Zero-range trimers of one atom each of ⁸⁸Sr, ⁸⁷Rb and ⁴¹K

One atom each of ⁸⁸Sr, ⁸⁷Rb and ⁴¹K are at rest in the continuum, with orbital angular momentum L = 0. Units are such that ħ²/2m = 41/88, 41/87 and 1. The ⁸⁸Sr–⁸⁷Rb, ⁸⁸Sr–⁴¹K and ⁸⁷Rb–⁴¹K pairs have zero-range s-wave forces, which act only while the third particle's wave number q is below Λ = 1. The scattering length is a₁ = −20, −200, −1000, ∞, 5000, 100 or 10 for the first, with a₂ = −300 and a₃ = 200. Enclose the trimers' energies E = −B.

Bounds and ranges are rounded outwards (lower ends down, upper ends up), with λ and each entry of Schur's maximum rounded up. Percentage excesses come from the printed bounds.

Counting levels. Below the dimer threshold, the number of levels under −B equals the number of eigenvalues above 1 of the Skorniakov–Ter-Martirosian kernel K(q, q′) on 0 < q < Λ (Birman–Schwinger). With k = ħ²/2m, a pair ij and its spectator l have kinetic energy κp² + νq², where κ = kᵢ + kⱼ and ν = kₗ + kᵢkⱼ/κ, and d(q) is the pair's inverse scattering amplitude. Passing a particle k from a pair κ to a pair κ′ contributes w/(π sin φ) times the Legendre function Q₀(z) = artanh(1/z), where sin φ = k/√(κκ′) and w counts the exchanges:
⁸⁸Sr–⁸⁷Rb has κ ≈ 0.9372 and ν = 216/175, so d₁(q) = √(1.317q² + 1.067B) − 1/a₁;
⁸⁸Sr–⁴¹K has κ = 129/88 and ν ≈ 0.7891, so d₂(q) = √(0.5383q² + (88/129)B) − 1/a₂;
⁸⁷Rb–⁴¹K has κ = 128/87 and ν ≈ 0.7862, so d₃(q) = √(0.5344q² + (87/128)B) − 1/a₃;
w = 1 and sin φ ≈ 0.3975 give K₁₂ ≈ 0.8008 Q₀[((129/88)q² + 0.9372q′² + B)/((41/44)qq′)]/√(d₁(q) d₂(q′));
w = 1 and sin φ ≈ 0.4013 give K₁₃ ≈ 0.7931 Q₀[((128/87)q² + 0.9372q′² + B)/((82/87)qq′)]/√(d₁(q) d₃(q′));
w = 1 and sin φ ≈ 0.6809 give K₂₃ ≈ 0.4675 Q₀[((128/87)q² + (129/88)q′² + B)/(2qq′)]/√(d₂(q) d₃(q′)).
K is symmetric, and its other blocks vanish. These decimals are rounded, and everything is calculated from the unrounded κ, ν and sin φ.

Scale invariance. At B = 1/a = 0 and without the cut-off, each block multiplies q^(is − 1/2) by 2w sinh(φs)/[s sin 2φ cosh(πs/2)], with q measured in units of √κ. At s = 0 these form the matrix [0, 1.1208, 1.1234; 1.1208, 0, 1.5020; 1.1234, 1.5020, 0], whose top eigenvalue is at most λ = 2.507. It falls to 1 at s₀ ∈ [1.04121, 1.04122], so when every a is infinite there is an Efimov tower, with energy ratios tending to exp(2π/s₀) ≈ 417.6. Since Q₀ is positive and falls as B grows, Schur's test rules out levels below −B if d(q) ≥ λq√(ν/κ) for all q < Λ. Take a₁ = ∞, where the threshold is at B ≈ 3.678×10⁻⁵. The worst q is Λ, so B ≤ max of κ(λΛ√(ν/κ) + 1/a)² − νΛ², that is of 6.53, 4.16 and 4.19.

Sharper tests. A trace of K² or K⁴ below 1 also excludes levels. For two-sided bounds, K is interpolated at n Gauss points on each of about 6 panels (more at shallower depths). Analyticity bounds the error in the Hilbert–Schmidt norm by a δ ∝ 3⁻ⁿ, and no eigenvalue moves by more. For the lowest level:
test | B ≥ | B ≤ | its excess over the best lower bound | time
Schur's test | – | 6.53 | 14312% | <0.01 s
tr K² < 1 | – | 0.0973 | 115% | 0.1 s
tr K⁴ < 1 | – | 0.0524 | 16% | 0.2 s
n = 7, δ ≈ 0.072 | 0.021 | 0.066 | 46% | 0.3 s
n = 10, δ ≈ 0.0027 | 0.0446 | 0.0460 | 1.5% | 0.2 s
n = 14, δ ≈ 3.3×10⁻⁵ | 0.045302 | 0.045318 | 0.018% | 0.3 s
n = 19, δ ≈ 1.4×10⁻⁷ | 0.04530985 | 0.04531002 | 0.00038% | 0.4 s
At that level K's largest eigenvalues in size are about 1.000, −0.603, −0.398, 0.194 and −0.125; all but the 1 are slack in the traces. The leading eigenvector is 28% ⁸⁸Sr–⁸⁷Rb, 36% ⁸⁸Sr–⁴¹K and 36% ⁸⁷Rb–⁴¹K. As the depth below threshold shrinks, the three highest eigenvalues rise (uncertified; the trace runs over all, unrounded):
depth | first | second | third | tr K²
5 | 0.0403 | 0.00016 | 1.1×10⁻⁶ | 0.002476
0.5 | 0.3661 | 0.0205 | 0.00146 | 0.2045
0.05 | 0.9753 | 0.1828 | 0.0356 | 1.501
0.005 | 1.456 | 0.4825 | 0.1508 | 3.623
0.0005 | 1.767 | 0.8028 | 0.3290 | 5.943
5×10⁻⁶ | 2.066 | 1.223 | 0.6259 | 9.687
5×10⁻⁸ | 2.121 | 1.301 | 0.6794 | 10.57

The spectrum, with n = 19 (14 for the last column) and up to five levels. Depths are measured from the threshold.
a₁ | threshold B | depths of the levels | any other is shallower than
−20 | 3.678×10⁻⁵ | [0.04020, 0.04021]; [1.404×10⁻⁵, 1.405×10⁻⁵] | 4×10⁻⁹
−200 | 3.678×10⁻⁵ | [0.04472, 0.04473]; [7.659×10⁻⁵, 7.661×10⁻⁵] | 4×10⁻⁹
−1000 | 3.678×10⁻⁵ | [0.04516, 0.04517]; [9.402×10⁻⁵, 9.403×10⁻⁵] | 4×10⁻⁹
∞ | 3.678×10⁻⁵ | [0.04527, 0.04528]; [9.916×10⁻⁵, 9.917×10⁻⁵] | 4×10⁻⁹
5000 | 3.678×10⁻⁵ | [0.04529, 0.04530]; [0.0001002, 0.0001003] | 4×10⁻⁹
100 | 9.372×10⁻⁵ | [0.04634, 0.04635]; [0.0001212, 0.0001213] | 9×10⁻⁹
10 | 0.009372 | [0.04926, 0.04927] | 9×10⁻⁷